Casimir inequalities for the spin-(5/2, ½, ½, ½) Heisenberg chain of corner-sharing triangular bipyramids

Each cell n ∈ ℤ has spins aₙ, bₙ, cₙ and dₙ of lengths 5/2, ½, ½ and ½ (ħ = 1), and

H = Σₙ [4 (aₙ·bₙ + aₙ·cₙ + aₙ·dₙ + bₙ·aₙ₊₁ + cₙ·aₙ₊₁ + dₙ·aₙ₊₁) + 3 (bₙ·cₙ + bₙ·dₙ + cₙ·dₙ)].

Bound the ground-state energy per cell, e, in exact rationals by adding angular momenta.

Bounds are rounded outwards (lower ones down, upper ones up), but a fraction's decimal after ≈ is rounded to the nearest. The gap and percentages come from the printed bounds, and the one after “at most” is rounded up.

Averaged over n, let x = ⟨aₙ·bₙ + aₙ·cₙ + aₙ·dₙ + bₙ·aₙ₊₁ + cₙ·aₙ₊₁ + dₙ·aₙ₊₁⟩/6 and y = ⟨bₙ·cₙ + bₙ·dₙ + cₙ·dₙ⟩/3, so that e = 24x + 9y. A block here is two groups of spins, with one coupling inside each and one between them. The pairs in a group of total length A add up to [A(A + 1) − Σs(s + 1)]/2, and groups of lengths A ≥ B have a scalar product in [−B(A + 1), AB]. A block's lowest level, averaged over its images under the lattice's symmetries, is a linear inequality on the means, and a linear program combines these.

Single bonds give x ≥ −7/4 and y ≥ −3/4, so e ≥ −42 − 27/4 = −195/4 = −48.75.

Blocks of three spins:
- b₁·(a₁ + a₂) ≥ −½×(5 + 1), so x ≥ −3/2 (the last optimum had −7/4).
- With b₁ + c₁ of length 0 or 1, 2 a₁·(b₁ + c₁) + 7 b₁·c₁ is at least 0 − 21/4 = −21/4 or −7 + 7/4 = −21/4, so 4x + 7y ≥ −21/4 (was −49/4).
Then e = (132/7)x + (9/7)(4x + 7y) ≥ −198/7 − 27/4 = −981/28 ≈ −35.0357. An optimal point is x = −3/2, y = 3/28.

Blocks of four spins:
- With b₁ + c₁ of length 0 or 1, (a₁ + a₂)·(b₁ + c₁) + 6 b₁·c₁ is at least 0 − 9/2 = −9/2 or −6 + 3/2 = −9/2, so 2x + 3y ≥ −9/4 (was −75/28).
Then e = 18x + 3(2x + 3y) ≥ −27 − 27/4 = −135/4 = −33.75. An optimal point is x = −3/2, y = 1/4. Such blocks of five or six gain nothing in x and y alone.

All two-group blocks of up to six among seven consecutive spins (ordered a₁, b₁, c₁, d₁, a₂, …), with 7 unknowns, stay at −135/4.

From above, take products of blocks in which two groups at full length are coupled to their least total spin. The projection theorem gives the moments, and a bond between blocks has their product. Periods of 1 and 2 cells were searched.
- Single spins, repeated every cell: point a₁ up and b₁, c₁, d₁ down. Then x = −5/4 and y = 1/4, so e ≤ −111/4 = −27.75.
- Pairs: nothing lower was found.
- Up to four spins, repeated every two cells: couple a₂ + a₃ (spin 5) with b₂ + c₂ (spin 1) to total spin 4, pointing up, so that, for example, ⟨a₂·b₂⟩ = −3/2, ⟨aᶻ₂⟩ = 12/5 and ⟨bᶻ₂⟩ = −2/5; point b₁, c₁, d₁, d₂ down. Then x = (−8×6/5 − 4×3/2)/12 = −13/10 and y = (4×1/4 + 2×1/5)/6 = 7/30, so e ≤ −291/10 = −29.1.

Numerically, locally translation-invariant density matrices on 9 spins certify e ≥ −33.75001 (2 s for the best cluster tried), and a matrix-product state of bond dimension 32 certifies e ≤ −32.948 (1 s). The gap between the rational bounds −135/4 and −291/10 is 4.65, about 14% of |e| ≈ 32.948. By the numerical bounds, the rational lower bound's own error is at most 18% of that gap.

The matrix-product state has x = −1.4666 and y = 0.2500 (uncertified). Its excess over −135/4, which includes its own error, is the sum of each inequality's slack times its multiplier:

inequality | slack | multiplier | product
x ≥ −3/2 | 0.0334 | 18 | 0.6012
2x + 3y ≥ −9/4 | 0.0668 | 3 | 0.2004

These products, from the rounded means, add up to 0.8016.